From density inequalities to an energy bound: La¹³⁺

La¹³⁺ (ruthenium-like lanthanum) has 44 electrons and a fixed nucleus, with H = Σᵢ(−½∇ᵢ² − 57/rᵢ) + W (continuum, nonrelativistic, atomic units), where W sums 1/rᵢⱼ over 946 pairs. A state with density ρ has kinetic energy T ≥ K∫ρ^(5/3) with K = 2.235 (Lieb–Thirring, with Frank, Hundertmark, Jex and Nam's constant), and ⟨W⟩ ≥ D(ρ) − C∫ρ^(4/3) with C = 1.68 (Lieb–Oxford), where D is the Hartree energy. Use them to bound La¹³⁺'s lowest energy E.

Bounds are rounded outwards (lower ones down, upper ones up). Gaps and percentages come from the printed numbers.

The Hartree–Fock determinant [Kr] 4d⁸ ³F gives E ≤ −8169. It has T = 8169 against K∫ρ^(5/3) = 6029, and a repulsion 187 below its Hartree energy against the allowance C∫ρ^(4/3) = 405 (ρ spherically averaged). So Lieb–Thirring gives away 2140, or 26% of T, and Lieb–Oxford 218.

Without W, Lieb–Thirring gives E ≥ −1.471 × 57² × 44^(1/3) ≥ −16873, where the exact shells give −57²(2/2 + 8/8 + 18/18 + 16/32) ≥ −11372. To keep W, use D(ρ) ≥ ∫Vρ − D(σ), which drops D(ρ − σ) ≥ 0. Here σ is a sum of Gaussians of charges q and radii a, with the potential V = Σq erf(r/a)/r. Then E ≥ 44μ − D(σ) + ∫min[Kρ^(5/3) − Cρ^(4/3) − (57/r − V + μ)ρ], minimized over ρ at each point. With (q, a) = (0.8, 0.0081), (4.5, 0.039), (14, 0.12), (24.7, 0.35) and μ = −15, E ≥ −12832. That is still 1460 below the bare shells.

Instead, apply Lieb–Thirring only to a share ε of T, just to tame the concave term, and keep the rest exact. As f(ρ) = εKρ^(5/3) − Cρ^(4/3) ≥ −C²ρ/(4εK), that costs about εT + 44C²/(4εK) = 8169ε + 13.9/ε, which suggests ε ≈ 0.041. The full bound is best at ε = 0.04, which leaves 44 electrons in h = −0.48∇² − 57/r + V − C²/(0.16K), a shift of about 7.89. Then (q, a) = (1.3, 0.015), (5.7, 0.063), (17, 0.19), (20.1, 0.57) gives D(σ) ≤ 2865.31 (the unrounded sum of self-energies near 44.9, 206, 607, 283 and cross terms near 129, 131, 51.7, 546, 225, 642) and, per electron, the lower bounds 1s² −1408.02, 2s² −228.23, 2p⁶ −215.72, 3s² −60.16, 3p⁶ −54.92, 3d¹⁰ −45.25, 4s² −23.94, 4p⁶ −22.03, 4d⁸ −18.71, so E ≥ −5798.90 − 2865.31 ≥ −8665.

A better line under f is a tangent to its convex envelope g, taken at the local value of σ: f(ρ) ≥ g(σ) + g′(σ)(ρ − σ). For ε = 0.057, g = f above ρ = (C/(2εK))³ = 287, where the determinant has about 11 electrons. Now h = −0.4715∇² − 57/r + V + g′(σ), with (q, a) = (0.17, 0.0079), (1.2, 0.018), (5.7, 0.065), (16.9, 0.19), (20, 0.56). The tables give its terms at a few radii (adding V's parts as rounded), and then its filled levels beside the unscreened ones.

r | σ | V | g′(σ)
0.02 | 14700 | 8 + 53 + 96 + 100 + 40 = 297 | 72.5
0.05 | 2510 | 3 + 24 + 82 + 98 + 40 = 247 | 8.77
0.1 | 705 | 2 + 12 + 55 + 92 + 40 = 201 | −3.12
0.2 | 164 | 0.8 + 6.0 + 28.5 + 73.0 + 38.6 = 146.9 | −5.54
0.5 | 9.65 | 0.3 + 2.4 + 11.4 + 33.8 + 31.7 = 79.6 | −5.54
1 | 0.843 | 0.2 + 1.2 + 5.7 + 16.9 + 19.8 = 43.8 | −5.54
2 | under 0.001 | 0.09 + 0.60 + 2.85 + 8.45 + 10.00 = 21.99 | −5.54

subshell | electrons | −57²/(1.886n²) | determinant's orbital energy | level ≥
1s | 2 | −1723 | −1381 | −1350.94
2s | 2 | −431 | −225 | −222.45
2p | 6 | −431 | −213 | −211.88
3s | 2 | −191 | −56.3 | −57.69
3p | 6 | −191 | −51.0 | −52.98
3d | 10 | −191 | −41.1 | −44.06
4s | 2 | −108 | −18.3 | −21.75
4p | 6 | −108 | −16.1 | −19.95
4d | 8 | −108 | −12.5 | −16.75

With D(σ) ≤ 2866.83 (the unrounded sum of self-energies near 1.46, 31.9, 199, 600, 285 and cross terms near 11.7, 16.7, 17.0, 6.85, 114, 120, 48.3, 541, 228, 645) and ∫[σg′(σ) − g(σ)] ≤ 123.10, E ≥ −5589.12 − 2866.83 − 123.10 ≥ −8580. Other shares, with σ refitted, give:

ε | constant shift: E ≥ | tangent: E ≥ | gain
0.01 | −9454 | −9454 | none
0.03 | −8695 | −8665 | 30
0.1 | −9011 | −8635 | 376
0.2 | −10050 | −8863 | 1187

Evaluating each step in the determinant splits the gap (uncertified):

step | constant, ε = 0.04 | tangent, ε = 0.057
Lieb–Oxford | 218 | 218
Lieb–Thirring on εT | 86 | 122
replacing f by a line | 184 | 65
D(ρ − σ) | 1 | 1
the rest (orbital relaxation, mesh and rounding) | 7 | 5

The pointwise, constant and tangent bounds miss the determinant by 57%, 6.1% and 5.0% of its energy. In the last, Lieb–Oxford causes 53% of the gap. The bound −8580 closes 87% of the bare shells' gap. Onsager's smearing, which needs no share of T, gives the best bound, E ≥ −8345. The pointwise, constant and tangent bounds took 0.5, 0.8 and 5 seconds, but the constant one started from the σ of Onsager's bound, which took 4.